The mixture A₄B in a one-dimensional trap, with contact forces

Four bosons A of mass 3 and one particle B of mass 1 move in ℝ, each with p²/2m + ½mx² (ħ = ω = 1). A pair at distance r has V = −0.5δ(r) for AA and V = 0.25δ(r) for AB. E is the ground-state energy.

Bounds, including those on the pairs' levels, are rounded outwards (lower ones down, upper ones up). The gap and percentages come from the printed numbers.

The total mass is 12 + 1 = 13. Post's identity makes H − 1/2 a sum of pair terms ½wp² + ½kr² + V, with k = mm′/13 and w = (m + m′)²/(13mm′). For gδ(r) the lowest level is η√(wk), where 2Γ(¾ − η/2)/Γ(¼ − η/2) = −γ and γ = g/(w³k)^¼.
pair | number | k | w | √(wk) | γ | η | level ≥
AA | 6 | 9/13 | 4/13 | 0.4615 | −1.3268 | −0.7699 | −0.3554
AB | 4 | 3/13 | 16/39 | 0.3077 | 0.7036 | 0.8056 | 0.2478
So E ≥ 0.5 − 6 × 0.3554 + 4 × 0.2478 = −0.6412.

The internal kinetic energy of A₄ can be reshared, since any normalized mix of pᵢ − P/N, pⱼ − P′/N′ and two species' relative momentum is conjugate to r, with P and P′ their total momenta. A share s from N bosons of total mass M gives like pairs w = 4s/M, and n unlike pairs √w = Σ√(s(N − 1)²/Mn) + √((M + M′)²/13MM′n). A gives 0.995 (was 12/13) to AA and 0.005 (was 1/13) to AB (10 ms to optimize).
pair | w, rounded down | √(wk) | γ | η | level ≥
AA | 0.995 × 1/3 ≥ 0.33166 | 0.47918 | −1.254225 | −0.66737 | −0.3198
AB | [√(0.005 × 3/16) + √(13/48)]² ≥ 0.30363 | 0.2647 | 0.88183 | 0.8603 | 0.2277
Now E ≥ 0.5 − 6 × 0.3198 + 4 × 0.2277 = −0.5080.

From above take exp(−½Σar²), with a = 1.9 for AA and 0.16 for AB. A pair has ⟨r²⟩ = (1/2)R and ⟨δ⟩ = 1/√(πR), where R is its resistance in a network of conductances a. Modes within A have stiffness 4 × 1.9 + 1 × 0.16 = 7.76. Energies are rounded up.
pair | R | (1/4)a(1/m + 1/m′) | (1/4)kR | ⟨V⟩ | all such pairs
AA | 2/7.76 ≈ 0.2577 | 0.3167 | 0.0447 | −0.5556 | −1.1652
AB | (3/4)/7.76 + 1/0.6400 ≈ 1.659 | 0.0534 | 0.0958 | 0.1096 | 1.0352
With the centre of mass, E ≤ 0.3700.

So −0.5080 ≤ E ≤ 0.3700. The gap 0.8780 is 23% of the trial state's Σ|⟨V⟩| = 3.77, and resharing closed 13% of Post's. Gaussians of the unrounded widths overshoot the reshared levels by totals of 0.7837 for AA and 0.0938 for AB, leaving 0.0005 for the trial state's extra kinetic energy and rounding. Attraction wins, as E is below the free 2.5. Without the trap this state has internal energy −0.781 or less, so some of the atoms bind by themselves.

Changing only AB gives:
V for AB | A's share to AB | Post | reshared | upper
−0.25δ(r) | 0.025 | −1.665 | −1.613 | −0.691
0.125δ(r) | 0.004 | −0.804 | −0.668 | 0.143
0.5δ(r) | 0.009 | −0.420 | −0.307 | 0.772